An expectation value from energy bounds for a sech-type well on the line

(a) A particle on the line has H = −d²/dx² + V with V = 2 sech²x − 4 sech⁴x (ħ²/2m = 1). E₀ is its lowest energy. Enclose ⟨sech²x⟩₀, the average in the eigenstate of energy E₀.
(b) As in (a), with V = 2 sech²x − 8 sech⁴x.
(c) As in (a), with V = 2 sech²x − 20 sech⁴x.

Bounds are rounded outwards (lower ones down, upper ones up). Gaps and percentages come from the rounded numbers as printed.

(a) The ground state has no node, so work among even states. Put y = sech²x ∈ (0, 1], so that y′ = −2y tanh x, tanh²x = 1 − y and V = 2y − 4y².

If H + λO ≥ e, then E₀ + λ⟨O⟩₀ ≥ e. With an upper bound on E₀, each sign of λ bounds ⟨O⟩₀ from one side. Here O = y. The state ψ = (sech x)^a has ⟨yⁿ⁺¹⟩/⟨yⁿ⟩ = 2(a + n)/(2a + 2n + 1), and kinetic energy a²/(2a + 1). So ⟨H⟩ = a²/(2a + 1) + 4a/(2a + 1) − 16a(a + 1)/((2a + 1)(2a + 3)), which has a minimum near a = 1.08, and a = 1 gives E₀ ≤ 1/3 + 4/3 − 32/15 = −7/15 < −0.466.

For real W(x), integrating ‖ψ′ + Wψ‖² by parts gives H = A†A + U, with A = d/dx + W and U = V + W′ − W². As A†A ≥ 0, H ≥ inf U, and a number lies under U if the difference can be written with no negative term.

With λ = 1/2, V becomes 5y/2 − 4y². For W = (7/16 + 7y/8) tanh x,
  W′ = 21y²/8 − 21y/16 and W² = 49/256 + 147y/256 − 49y³/64
  U = −49/256 + 157y/256 − 11y²/8 + 49y³/64
  U + 391/2000 = 131/32000 + 157y/256 − 11y²/8 + 49y³/64 = (y − 9/10)²(1/320 + 49y/64) + (1/640 − y/800) ≥ 0
so H + (1/2)O ≥ −391/2000 > −0.196. Hence ⟨O⟩₀ ≥ (−391/2000 + 7/15)/(1/2) = 1627/3000 > 0.542.

With λ = −1, V becomes y − 4y². For W = (11/10 + 7y/10) tanh x,
  W′ = 21y²/10 − 3y/10 and W² = 121/100 + 33y/100 − 21y²/20 − 49y³/100
  U = −121/100 + 37y/100 − 17y²/20 + 49y³/100
  U + 121/100 = 37y/100 − 17y²/20 + 49y³/100 = (49/100)y(y − 85/98)² + 27y/19600 ≥ 0
so H − O ≥ −121/100 = −1.21. Hence ⟨O⟩₀ ≤ (−121/100 + 7/15)/(−1) = 223/300 < 0.744.

So 0.542 ≤ ⟨sech²x⟩₀ ≤ 0.744, a gap of 65% of the observable's standard deviation (0.309). Numerically (uncertified) ⟨sech²x⟩₀ ≈ 0.6721. On the same scale the lower bound misses it by 42%, and the upper by 23%.

(b) Put y = sech²x ∈ (0, 1], so that y′ = −2y tanh x, tanh²x = 1 − y and V = 2y − 8y².

Take ψ = (1 + 3y/2)φ with φ = (sech x)^(3/2), so that ψ′/φ = (−3/2 − 21y/4) tanh x. Averaging over the normalized φ², ⟨yⁿ⁺¹⟩/⟨yⁿ⟩ = (2n + 3)/(2(n + 2)), so ⟨y⟩ = 3/4, ⟨y²⟩ = 5/8, ⟨y³⟩ = 35/64 and ⟨y⁴⟩ = 63/128. Then
  norm = ⟨1 + 3y + 9y²/4⟩ = 1 + 9/4 + 45/32 = 149/32
  kinetic = ⟨9/4 + 27y/2 + 189y²/16 − 441y³/16⟩ = 9/4 + 81/8 + 945/128 − 15435/1024 = 4797/1024
  potential = ⟨2y − 2y² − 39y³/2 − 18y⁴⟩ = 3/2 − 5/4 − 1365/128 − 567/64 = −2467/128
and E₀ ≤ (4797/1024 − 2467/128)/(149/32) = −14939/4768 < −3.1331. That decimal is used below.

With λ = 1, V becomes 3y − 8y². For W = (38/25 + 23y/20) tanh x,
  W′ = 69y²/20 − 39y/50 and W² = 1444/625 + 741y/625 − 4347y²/2000 − 529y³/400
  U = −1444/625 + 1293y/1250 − 4753y²/2000 + 529y³/400
  U + 469/200 = (y − 9/10)²(1/250 + 529y/400) + (98/3125 − 237y/8000) ≥ 0
so H + O ≥ −469/200 = −2.345. Hence ⟨O⟩₀ ≥ (−469/200 + 3.1331) = 7881/10000 > 0.788.

With λ = −1, V becomes y − 8y². For W = (199/100 + 23y/20 − 9y²/80) tanh x,
  W′ = −31y/100 + 39y²/10 − 9y³/16 and W² = 39601/10000 + 6169y/10000 − 14809y²/4000 − 2267y³/2000 + 1737y⁴/6400 − 81y⁵/6400
  U = −39601/10000 + 731y/10000 − 1591y²/4000 + 571y³/1000 − 1737y⁴/6400 + 81y⁵/6400
  U + 1589/400 = (1 − y)[(y − 2/3)²[y(387/1600 − 81y/6400) + 127/8000] + (481/90000 − y/1200)] ≥ 0
so H − O ≥ −1589/400 > −3.973. Hence ⟨O⟩₀ ≤ (−1589/400 + 3.1331)/(−1) = 4197/5000 < 0.840.

So 0.788 ≤ ⟨sech²x⟩₀ ≤ 0.840, a gap of 27% of the observable's standard deviation (0.195). Numerically (uncertified) ⟨sech²x⟩₀ ≈ 0.8310. On the same scale the lower bound misses it by 22%, and the upper by 4.6%.

(c) Put y = sech²x ∈ (0, 1], so that y′ = −2y tanh x, tanh²x = 1 − y and V = 2y − 20y².

Take ψ = (1 + 3y/2)φ with φ = sech⁴x, so that ψ′/φ = (−4 − 9y) tanh x. Averaging over the normalized φ², ⟨yⁿ⁺¹⟩/⟨yⁿ⟩ = 2(n + 4)/(2n + 9), so ⟨y⟩ = 8/9, ⟨y²⟩ = 80/99, ⟨y³⟩ = 320/429 and ⟨y⁴⟩ = 896/1287. Then
  norm = ⟨1 + 3y + 9y²/4⟩ = 1 + 8/3 + 20/11 = 181/33
  kinetic = ⟨16 + 56y + 9y² − 81y³⟩ = 16 + 448/9 + 80/11 − 8640/143 = 16256/1287
  potential = ⟨2y − 14y² − 111y³/2 − 45y⁴⟩ = 16/9 − 1120/99 − 5920/143 − 4480/143 = −8144/99
and E₀ ≤ (16256/1287 − 8144/99)/(181/33) = −29872/2353 < −12.695. That decimal is used below.

With λ = 3, V becomes 5y − 20y². For W = (47/15 + 28y/15) tanh x,
  W′ = 28y²/5 − 3y/5 and W² = 2209/225 + 47y/25 − 616y²/75 − 784y³/225
  U = −2209/225 + 63y/25 − 464y²/75 + 784y³/225
  U + 401/40 = 373/1800 + 63y/25 − 464y²/75 + 784y³/225 = (784/225)y(y − 11/12)² + (136/675)(y − 413/408)² + 319/413100 ≥ 0
so H + 3O ≥ −401/40 = −10.025. Hence ⟨O⟩₀ ≥ (−401/40 + 12.695)/3 = 89/100 = 0.89.

With λ = −3, V becomes −y − 20y². For W = (157/40 + 33y/20) tanh x,
  W′ = 5y/8 + 99y²/20 and W² = 24649/1600 − 157y/64 − 1023y²/100 − 1089y³/400
  U = −24649/1600 + 133y/64 − 241y²/50 + 1089y³/400
  U + 1932/125 = (y − 9/10)²(3317/238000 + 1089y/400) + (7921/119000)(y − 341/445)² ≥ 0
so H − 3O ≥ −1932/125 = −15.456. Hence ⟨O⟩₀ ≤ (−1932/125 + 12.695)/(−3) = 2761/3000 < 0.921.

So 0.890 ≤ ⟨sech²x⟩₀ ≤ 0.921, a gap of 26% of the observable's standard deviation (0.117). Numerically (uncertified) ⟨sech²x⟩₀ ≈ 0.9077. On the same scale the lower bound misses it by 15%, and the upper by 11%.